Hydrogen in a slit ball: Temple and Lehmann bounds

In atomic units, H = −½∇² − 1/r acts in the 3D continuum region r < 4, 0 < φ < 2π, with ψ = 0 at r = 4 and ψ = 0 on the flat part of the boundary. The wave function is regular at r = 0. Enclose E, the lowest level with the angular factor (sin θ)^(1/2) sin(φ/2). Levels are counted within that sector.

Bounds, including intermediate ones, are rounded outwards (lower ones down, upper ones up). Gaps and percentages come from the printed numbers.

If E < ρ ≤ E₂, the second level, then (H − E)(H − ρ) ≥ 0. That gives Temple's E ≥ ⟨H⟩ − variance/(ρ − ⟨H⟩) whenever ⟨H⟩ < ρ. Removing the wall at r = 4 lowers every level, to the Coulomb level n = 1/2 + 2 = 5/2, so E₂ ≥ −1²/(2·2.5²) = −0.08000. A share 0.38 of the kinetic energy holds −1/r above its level n = 3/2, −(2/9)/0.38. The other 0.62 sees the empty cavity, whose second level exceeds 1.538, so E₂ ≥ 0.62·1.538 − (2/9)/0.38 ≥ 0.3687. The tangent 1/r ≤ (3/8)/r² + 2/3 turns the empty cavity's Bessel order 1 into 1/2. That function's second positive zero exceeds 6.283, so E₂ ≥ 6.283²/32 − 2/3 ≥ 0.5669. Rounding down, take ρ = 0.56.

The angular factor is an eigenfunction of the angular Laplacian with eigenvalue −3/4. Put r = 4x and write the radial function as r^(1/2) f(x). On 0 < x < 1,
  Hf = [−x f″ − 3f′ − 8f]/(32x).
The measure is x³ dx, and f needs f(1) = 0. The first three basis functions are
  f₁ = 1 − x,  Hf₁ = −(5/32)/x + 1/4
  f₂ = x − x²,  Hf₂ = −(3/32)/x + (1/4)x
  f₃ = x² − x³,  Hf₃ = −1/4 + (7/32)x + (1/4)x²
i, j | ⟨fᵢ, fⱼ⟩ | ⟨fᵢ, Hfⱼ⟩ | ⟨Hfᵢ, Hfⱼ⟩
1, 1 | 1/60 | −1/1920 | 11/6144
1, 2 | 1/105 | 1/1920 | 23/10240
2, 2 | 1/168 | 17/13440 | 19/6144
1, 3 | 1/168 | 1/1344 | 49/20480
2, 3 | 1/252 | 3/2240 | 1523/430080
3, 3 | 1/360 | 23/16128 | 133/30720

Alone, f₁ has ⟨H⟩ = −1/32 ≈ −0.0313 and variance 0.10645. Subtracting 0.10645/0.5913 ≈ 0.180 gives E ≥ −0.212.
The 2×2 secular equation 192ε² − 182ε − 21 = 0 has roots −0.10397 and 1.0519 (rounded up), so E ≤ −0.10397. Lehmann's vector, which maximizes the Temple bound, is near
  f = 3f₁ − 2f₂ = 3 − 5x + 2x²,
  Hf = −(9/32)/x + 3/4 − ½x,
with ⟨H⟩ = −79/800 ≈ −0.0988 and variance 0.01595. Subtracting 0.01595/0.6588 ≈ 0.0242 gives E ≥ −0.1230.
The 3×3 secular equation 1024ε³ − 3904ε² + 2262ε + 297 = 0 has roots −0.10986, 0.86286 and 3.0596 (rounded up), so E ≤ −0.10986. Lehmann's vector is near
  f = 5f₁ − 7f₂ + 3f₃ = 5 − 12x + 10x² − 3x³,
  Hf = −(1/8)/x + 1/2 − (35/32)x + (3/4)x²,
with ⟨H⟩ = −7/64 ≈ −0.10938 and variance 0.001709. Subtracting 0.001709/0.6694 ≈ 0.00255 gives E ≥ −0.11193.

More polynomials close the gap, which is given relative to Δ = E₂ − E ≈ 0.966:
functions | Ritz upper | Temple with Ritz's vector | Lehmann lower | gap/Δ | seconds
1 | −0.03 | −0.22 | −0.22 | 0.20 | 0.001
2 | −0.103 | −0.139 | −0.123 | 0.021 | 0.002
3 | −0.1098 | −0.1128 | −0.1118 | 0.0021 | 0.003
4 | −0.110078 | −0.110175 | −0.110136 | 6.0e-5 | 0.004
6 | −0.1100822896 | −0.1100823086 | −0.1100822995 | 1.0e-8 | 0.006

The lower bound that each floor gives, with three functions (the last is min Hψ/ψ for a polynomial with one node):
floor | ρ | Lehmann
free atom | −0.08 | −0.15776
shared kinetic energy | 0.3687 | −0.11270
inverse-square tangent | 0.5669 | −0.11178
local energy | 0.855 | −0.11049
At ρ = 0.56, raising the lower bound from −0.1118 to −0.1100822995 closes 86% of the 3-function gap.

The sector's lowest level of H + g/r is concave in g, with slope ⟨1/r⟩. Local-energy bounds put it above −0.0468 at g = 0.1, above −0.1753 at g = −0.1 and below −0.1100 at g = 0. The two chords give 0.632 ≤ ⟨1/r⟩ ≤ 0.653.